Two-photon Rabi model with a Stark term: which of two sectors lies lower

A doublet (σz = ±1, σ₊ = σ₋† = |↑⟩⟨↓|) couples to an untruncated oscillator a. In units of a's quantum,
H = a†a + 0.5σz + 0.25σz a†a + 0.3(a² + a†²)(σ₊ + σ₋).
E₁ is the lowest energy among the states that H connects to |0,↓⟩ (no quanta), and E₂ the same for |0,↑⟩. Enclose E₂ − E₁.

Bounds are rounded outwards (lower ones down, upper ones up), and pivots are rounded down. Gaps come from the printed numbers.

First sector. a²σ₊ annihilates |0,↓⟩, and a†²σ₊ and a†²σ₋ alternately generate |0,↓⟩, |2,↑⟩, |4,↓⟩, |6,↑⟩, |8,↓⟩, …. In this chain d(n) = ⟨n|H|n⟩ and β(n) = ⟨n−1|H|n⟩², counting sites from 0.
|4j,↓⟩: d(2j) = 4j − 0.5 − 0.25(4j) = 3j − 0.5, β(2j) = 0.09(4j)(4j−1).
|4j+2,↑⟩: d(2j+1) = (4j+2) + 0.5 + 0.25(4j+2) = 5j + 3, β(2j+1) = 0.09(4j+2)(4j+1).
Thus d = −0.5, 3, 2.5, 8, 5.5, 13, 8.5, 18, … and β = 0, 0.18, 1.08, 2.7, 5.04, 8.1, 11.88, 16.38, ….

Second sector. a²σ₋ annihilates |0,↑⟩, and a†²σ₋ and a†²σ₊ alternately generate |0,↑⟩, |2,↓⟩, |4,↑⟩, |6,↓⟩, |8,↑⟩, ….
|4j,↑⟩: d(2j) = 4j + 0.5 + 0.25(4j) = 5j + 0.5, β(2j) = 0.09(4j)(4j−1).
|4j+2,↓⟩: d(2j+1) = (4j+2) − 0.5 − 0.25(4j+2) = 3j + 1, β(2j+1) = 0.09(4j+2)(4j+1).
Thus d = 0.5, 1, 5.5, 4, 10.5, 7, 15.5, 10, … and β = 0, 0.18, 1.08, 2.7, 5.04, 8.1, 11.88, 16.38, ….

In the first sector, ψ = (20, −3, 1) has Σψ² = 410 and Σdψ² = −200 + 27 + 2.5 = −170.5, and the links subtract 2(60√0.18 + 3√1.08) ≥ 57.14, so ⟨H⟩ ≤ (−170.5 − 57.14)/410 ≤ −0.555. For any weight q > 0, a link can lower the energy by at most qψ(n)² + (β/q)ψ(n−1)², by a completed square. So H ≥ diag R, with R(n) = d(n) − q(n) − β(n+1)/q(n+1) and q(0) = 0. In the second sector, q(2j) = 4j and q(2j+1) = 0.5(4j+2) give
R(2j) = 5j + 0.5 − 4j − 0.18(4j+1) = 0.28j + 0.32,
R(2j+1) = 3j + 1 − 0.5(4j+2) − 0.09(4j+3) = 0.64j − 0.27.
Beyond site 3, R(n) ≥ R(4) = 0.88 ≥ x = 0.184, so there the pivots of H − x, eliminated inwards by p(n) = d(n) − x − β(n+1)/p(n+1), are at least q(n). From q(4) = 8, rounding down:
p(3): 3.816 − 5.04/8 → 3.186
p(2): 5.316 − 2.7/3.186 → 4.468
p(1): 0.816 − 1.08/4.468 → 0.574
p(0): 0.316 − 0.18/0.574 → 0.002
All are positive, so E₂ ≥ 0.184 > −0.555 ≥ E₁.

Conversely, for E₂, ψ = (20, −15, 3, −1) has Σψ² = 635 and Σdψ² = 200 + 225 + 49.5 + 4 = 478.5, and the links subtract 2(300√0.18 + 45√1.08 + 3√2.7) ≥ 357.94, so ⟨H⟩ ≤ (478.5 − 357.94)/635 ≤ 0.19. For E₁, q(2j) = 0.625(4j) and q(2j+1) = 4j+2 give
R(2j) = 3j − 0.5 − 0.625(4j) − 0.09(4j+1) = 0.14j − 0.59,
R(2j+1) = 5j + 3 − (4j+2) − 0.144(4j+3) = 0.424j + 0.568.
Beyond site 3, R(n) ≥ R(4) = −0.31 ≥ x = −0.558, and from q(4) = 5:
p(3): 8.558 − 5.04/5 → 7.55
p(2): 3.058 − 2.7/7.55 → 2.7
p(1): 3.558 − 1.08/2.7 → 3.158
p(0): 0.058 − 0.18/3.158 → 0.001
Hence 0.739 ≤ E₂ − E₁ ≤ 0.19 + 0.558 = 0.748.

With more digits, and the two gaps' sum relative to the splitting of about 0.743:
last site kept | E₁ | E₂ | both gaps/splitting | decided | time
1 | [−0.5576, −0.5506] | [0.175, 0.258] | 0.12 | yes | 5 ms
2 | [−0.5573, −0.5562] | [0.184, 0.199] | 0.022 | yes | 6 ms
3 | [−0.55702, −0.55690] | [0.1856, 0.1882] | 0.0037 | yes | 6 ms
4 | [−0.557012, −0.556996] | [0.18587, 0.18630] | 6.0e-4 | yes | 7 ms
5 | [−0.5570089, −0.5570071] | [0.185945, 0.186005] | 8.3e-5 | yes | 7 ms
So 0.742952 ≤ E₂ − E₁ ≤ 0.743014 from the last row, against 1 without the coupling. The last row's upper states have ⟨a†a⟩ ≈ 0.0467 and ⟨σz⟩ ≈ −0.964, against ⟨a†a⟩ ≈ 0.796 and ⟨σz⟩ ≈ 0.299 (uncertified).

With the couplings scaled by λ:
λ | E₂ − E₁
0.25 | [0.981, 0.982]
0.5 | [0.928, 0.929]
0.75 | [0.847, 0.848]
1 | [0.742, 0.744]
1.25 | [0.608, 0.609]
1.5 | [0.408, 0.409]